Two qubits with XY exchange, and two modes with transverse and rotating-wave coupling

With Pauli matrices X, Y, Z and untruncated oscillators a and b, in units of a's quantum,
H = 0.5(Z₁ + Z₂) − 0.5(X₁X₂ + Y₁Y₂) + a†a + b†b + (0.5X₁ + 0.25X₂)(a + a†) + [(0.3(X₁ + X₂) − 0.3i(Y₁ + Y₂))b† + h.c.].
Bound the ground energy E from below, by sums of squares and by constraints on the ground state's moments.

Bounds are rounded outwards (lower ones down, upper ones up). Gaps and percentages come from the printed numbers, unless stated otherwise.

H is real and commutes with Z₁Z₂(−1)^(a†a + b†b). A Ritz state with up to 10 quanta gives E ≤ −1.81341181, which is S ≈ 0.813 below the uncoupled level at −1.000. Dropping the squares A†A with A = 0.5X₁ + 0.25X₂ + a and A†A with A = 0.3(X₁ + X₂) − 0.3i(Y₁ + Y₂) + b leaves −0.6725 + 0.32(Z₁ + Z₂) − 0.93X₁X₂ − 0.68Y₁Y₂, so E ≥ −2.2825, a gap of 0.58 S.

Any other squares A†A may be dropped too, if what remains acts on the qubits alone. Letting A combine a, a†, b, b† and qubit operators of the same symmetry gives −1.9392, closing 73% of that gap. Further terms in A, the best pair first, with the runners-up in brackets:
Z₁Z₂b and Z₁Z₂b†: −1.8632, 89% closed (in their place, the pair with Z₁b would reach about −1.8740 and that with Z₁Z₂a −1.8766).
Z₁Z₂a and Z₁Z₂a†: −1.8377, 95% closed (in their place, the pair with Y₁Y₂a would reach about −1.8418 and that with Z₂a −1.8488).
Z₁b and Z₁b†: −1.8338, 96% closed (in their place, the pair with Z₂b would reach about −1.8338 and that with Z₁a −1.8338).

Pruned and rounded, such a certificate is H = R + Σ Qᵢⱼvᵢ†vⱼ, with Q positive semidefinite and given by its lower triangle:
v = (X₁, iY₁, Z₁X₂, iZ₁Y₂, a, a†, b, b†, Z₁Z₂a, Z₁Z₂b, Z₁Z₂b†),
Q = [0.61; −0.226, 0.321; 0.094, −0.237, 0.323; −0.263, 0.115, −0.226, 0.477; 0.387, −0.052, −0.033, −0.084, 0.435; 0.113, −0.052, 0.033, −0.084, 0, 0.059; 0.299, −0.222, 0.066, 0.001, 0.168, 0.035, 0.301; 0.001, 0.078, −0.066, 0.001, 0.004, 0.008, −0.034, 0.032; 0, 0, 0, 0.25, 0, 0, 0.088, 0.015, 0.506; −0.07, 0.032, −0.276, 0.259, −0.057, 0.008, 0.028, −0.001, −0.176, 0.627; −0.07, −0.032, 0.024, 0.041, −0.023, −0.031, 0.001, −0.028, −0.039, 0.034, 0.04].
Expanding reproduces H's terms with oscillators, for example:
X₁a: 0.387 + 0.113 = 0.5
X₂a: 0.25
X₁b: 0.299 + 0.001 = 0.3
iY₁b: 0.222 + 0.078 = 0.3
X₂b: 0.259 + 0.041 = 0.3
iY₂b: 0.276 + 0.024 = 0.3
a†a: 0.435 + 0.059 + 0.506 = 1
b†b: 0.301 + 0.032 + 0.627 + 0.04 = 1
iY₁a: 0.052 − 0.052 = 0
Z₁X₂a: −0.033 + 0.033 = 0
What remains is R = −1.862 + 0.048(Z₁ + Z₂) − 0.026(X₁X₂ − Y₁Y₂) + 0.056Z₁Z₂, whose lowest eigenvalue gives E ≥ −1.918. This short version closes 78% of the first gap.

Allowing every A that is linear in the oscillators is the same as minimizing ⟨H⟩ over moments of degree 2 with all ⟨A†A⟩ ≥ 0, and gives −1.8298. An eigenstate also has ⟨[H, O]⟩ = 0, which that optimum violates. Of the most violated cases, these four gain most, with shares from unrounded bounds:
[H, X₂a] = −0.25 − 0.5X₁X₂ − X₂a + iY₂a + iY₁Z₂a + 0.6(Z₂ab − Z₂b†a) has the mean 0.063. Imposed alone, it closes 14% of what is left.
[H, X₂b] = −0.3 − 0.3Z₂ − 0.3X₁X₂ + 0.3iY₁X₂ − X₂b + iY₂b + iY₁Z₂b + 0.6(Z₂b² − Z₂b†b) has the mean 0.055. Imposed alone, it closes 6.4% of what is left.
[H, X₁a] = −0.5 − 0.25X₁X₂ − X₁a + iY₁a + iZ₁Y₂a + 0.6(Z₁ab − Z₁b†a) has the mean 0.038. Imposed alone, it closes 5.0% of what is left.
[H, Z₁X₂a] = −0.25Z₁ − 0.5iY₁X₂ + iY₁a − Z₁X₂a + iZ₁Y₂a − i(Y₁X₂a² + Y₁X₂a†a) − 0.6(X₁X₂ab − X₁X₂b†a − Z₁Z₂ab + Z₁Z₂b†a) − 0.6i(Y₁X₂ab + Y₁X₂b†a) has the mean −0.047. Imposed alone, it closes 3.8% of what is left.
A ground state has ⟨O†[H, O]⟩ ≥ 0 as well, since O cannot lower its energy. The cases that limit the fourth moments are
O = a²: ⟨X₁a†²a + 0.5X₂a†²a + 2a†²a²⟩ ≤ 0.
O = ab: ⟨0.3(X₁a†b†a + X₂a†b†a) − 0.3i(Y₁a†b†a + Y₂a†b†a) + 0.5X₁a†b†b + 0.25X₂a†b†b + 2a†b†ab⟩ ≤ 0.
O = b²: ⟨0.6(X₁b†²b + X₂b†²b) − 0.6i(Y₁b†²b + Y₂b†²b) + 2b†²b²⟩ ≤ 0.

In the table O runs over the products whose commutator fits the degree, and ⟨Oᵢ†[H, Oⱼ]⟩ is a positive matrix.
constraints | moments | lower bound | gap/S | time
degree 2: squares | 65 | −1.8298 | 0.020 | 20 ms
and [H, O] | 65 | −1.8208 | 0.0091 | 30 ms
and O†[H, O] | 65 | −1.8203 | 0.0085 | 40 ms
degree 4: squares alone | 291 | −1.8298 | 0.020 | 0.2 s
and O†[H, O] for O = a², ab, b² | 291 | −1.81411 | 8.6e-4 | 0.1 s
and [H, O] | 291 | −1.81366 | 3.1e-4 | 0.2 s
and O†[H, O] | 291 | −1.81341183 | 2.5e-8 | 1 s
Squares of degree 4 alone gain nothing, as their quartic terms cannot cancel. The solver's residuals are bounded with the ground state's ‖aᵏψ‖ ≤ 0.75ᵏ and ‖bᵏψ‖ ≤ 1.2ᵏ, which follow from taking those powers for O. Maximizing ⟨H⟩ under the last row's constraints gives E ≤ −1.813399 with no trial state.

With ⟨H⟩ held below the Ritz bound, the sixth row encloses these moments of the equal mixture of ground states:
moment | first row's optimum (uncertified) | proved
⟨Z₁⟩ | −0.210 | [−0.2260, −0.2253]
⟨Z₂⟩ | −0.265 | [−0.2687, −0.2678]
⟨X₁X₂⟩ | 0.849 | [0.8346, 0.8352]
⟨Y₁Y₂⟩ | 0.503 | [0.501, 0.504]
⟨X₁a⟩ | −0.542 | [−0.5097, −0.5088]
⟨X₂a⟩ | −0.533 | [−0.4947, −0.4937]
⟨X₁b⟩ | −0.433 | [−0.4014, −0.4006]
⟨iY₁b⟩ | −0.191 | [−0.1887, −0.1878]
⟨X₂b⟩ | −0.422 | [−0.3892, −0.3885]